The order of the levels of a sum of two powers

In the continuum in three dimensions, H = −∇² + V(r) (ħ = 1, mass ½), with V(r) = r⁴ + 0.2√r. A level's label starts with its number of radial nodes plus one. In what order do the lowest levels come, and how short a proof does each step have?

Bounds are rounded outwards (lower ones down, upper ones up), and each staircase's heights away from the curve that it bounds, sometimes with an extra margin. Gaps between levels come from the printed numbers.

At a fixed energy ε, the reduced radial function obeys w″ = Qw, with Q = ℓ(ℓ + 1)/r² + (V − ε). By Sturm's theorem its zeros count the sector's levels below ε, and raising Q can only remove zeros. So a staircase above Q can prove that one level is below ε, and a staircase below Q that the next is above. The table lists consecutive levels from a validated integration, with the running number of states, not counting spin. It then gives the uncertified kinetic energy, the gap to the next level, between the middles of their intervals and relative to the lower one's kinetic energy, a separating ε, and the fewest steps found for the two staircases, with at most 60 each and round radii.

level | E between | states | ⟨T⟩ | gap | ε | steps
1s | 3.983 and 3.984 | 1 | 2.55 | 131% | 5 | 6 + 2
1p | 7.316 and 7.317 | 4 | 4.76 | 79% | 9 | 9 + 3
1d | 11.065 and 11.066 | 9 | 7.25 | 11% | 11.5 | 31 + 24
2s | 11.847 and 11.848 | 10 | 7.78 | 43% | 12.8 | 10 + 3
1f | 15.158 and 15.159 | 17 | 9.97 | 11% | 15.7 | 28 + 44
2p | 16.25 and 16.26 | 20 | 10.7 | 31% | 18 | 16 + 6
1g | 19.54 and 19.55 | 29 | 12.9 | 10% | 20.2 | 26 + 40
2d | 20.873 and 20.874 | 34 | 13.8 | 4.2% | – | none found
3s | 21.455 and 21.456 | 35 | 14.2 | – | – | –

Three of these pairs of staircases are written out below. On a step of height ±k², let a be k times its length. Then y = w′/w becomes k(y + k tanh a)/(k + y tanh a) for +k², and k(y − k tan a)/(k + y tan a) for −k². w starts at zero, and the last step adds a zero if it's entered with y < −k. A wall is an infinitely high step, which starts w at zero or ends the count. Each row gives the radius where a step ends, its height (proved in interval arithmetic), a, the new y and the zeros so far. The proof itself uses unrounded a and y.

For 1p < 9, Q = 2/r² − 9 + 0.2√r + r⁴, and a staircase above Q must give at least one zero:
r | height | a | y | zeros
0.22 | wall | – | ∞ | 0
0.41 | 32.42 | 1.082 | 7.172 | 0
0.58 | 3.06 | 0.2974 | 3.514 | 0
0.76 | −2.78 | 0.3001 | 1.815 | 0
1.25 | −5.02 | 1.098 | −0.9927 | 0
1.5 | −2.8 | 0.4183 | −2.359 | 0
1.75 | 1.3 | 0.2850 | −4.797 | 0
2.25 | 17.33 | 2.081 | 6.512 | 1
∞ | wall | – | – | 1

For 1d > 9, Q = 6/r² − 9 + 0.2√r + r⁴, and a staircase below Q must give no zeros:
r | height | a | y | zeros
0.7 | 3.65 | 1.337 | 2.193 | 0
1.75 | −2.55 | 1.677 | −1.444 | 0
∞ | 2.6 | – | k ≈ 1.612 | 0

For 2s < 12.8, Q = −12.8 + 0.2√r + r⁴, and a staircase above Q must give at least two zeros:
r | height | a | y | zeros
0.75 | −12.3 | 2.630 | −6.252 | 0
1.3 | −9.7 | 1.713 | 1.032 | 1
1.45 | −8.1 | 0.4269 | −0.2253 | 1
1.55 | −6.7 | 0.2588 | −0.9321 | 1
1.65 | −5.1 | 0.2258 | −1.603 | 1
1.75 | −3.1 | 0.1761 | −2.287 | 1
1.9 | 0.6 | 0.1162 | −3.336 | 1
2.1 | 7 | 0.5292 | −5.282 | 1
2.45 | 23.6 | 1.700 | 42.97 | 2
∞ | wall | – | – | 2

For 1f > 12.8, Q = 12/r² − 12.8 + 0.2√r + r⁴, and a staircase below Q must give no zeros:
r | height | a | y | zeros
0.85 | 4.51 | 1.805 | 2.242 | 0
1.85 | −2.67 | 1.634 | −1.357 | 0
∞ | 2.69 | – | k ≈ 1.640 | 0

For 2p < 18, Q = 2/r² − 18 + 0.2√r + r⁴, and a staircase above Q must give at least two zeros:
r | height | a | y | zeros
0.14 | wall | – | ∞ | 0
0.26 | 84.2 | 1.101 | 11.46 | 0
0.37 | 11.7 | 0.3763 | 5.756 | 0
0.48 | −3.2 | 0.1968 | 3.289 | 0
0.59 | −9.1 | 0.3318 | 1.636 | 0
0.72 | −11.9 | 0.4485 | −0.01977 | 0
1.3 | −13.7 | 2.147 | 5.633 | 1
1.5 | −11.8 | 0.6870 | 1.200 | 1
1.6 | −10.4 | 0.3225 | 0.1092 | 1
1.7 | −8.6 | 0.2933 | −0.7677 | 1
1.8 | −6.6 | 0.2569 | −1.566 | 1
1.9 | −4.1 | 0.2025 | −2.355 | 1
2.05 | 0.5 | 0.1061 | −3.519 | 1
2.2 | 6.2 | 0.3735 | −5.308 | 1
2.5 | 21.8 | 1.401 | 175.8 | 2
∞ | wall | – | – | 2

For 1g > 18, Q = 20/r² − 18 + 0.2√r + r⁴, and a staircase below Q must give no zeros:
r | height | a | y | zeros
0.87 | 9.18 | 2.636 | 3.061 | 0
1.1 | 0.2 | 0.1029 | 1.826 | 0
1.75 | −3.84 | 1.274 | −1.131 | 0
1.95 | −1.83 | 0.2706 | −1.962 | 0
2.2 | 1.99 | 0.3527 | −2.805 | 0
∞ | 9.85 | – | k ≈ 3.138 | 0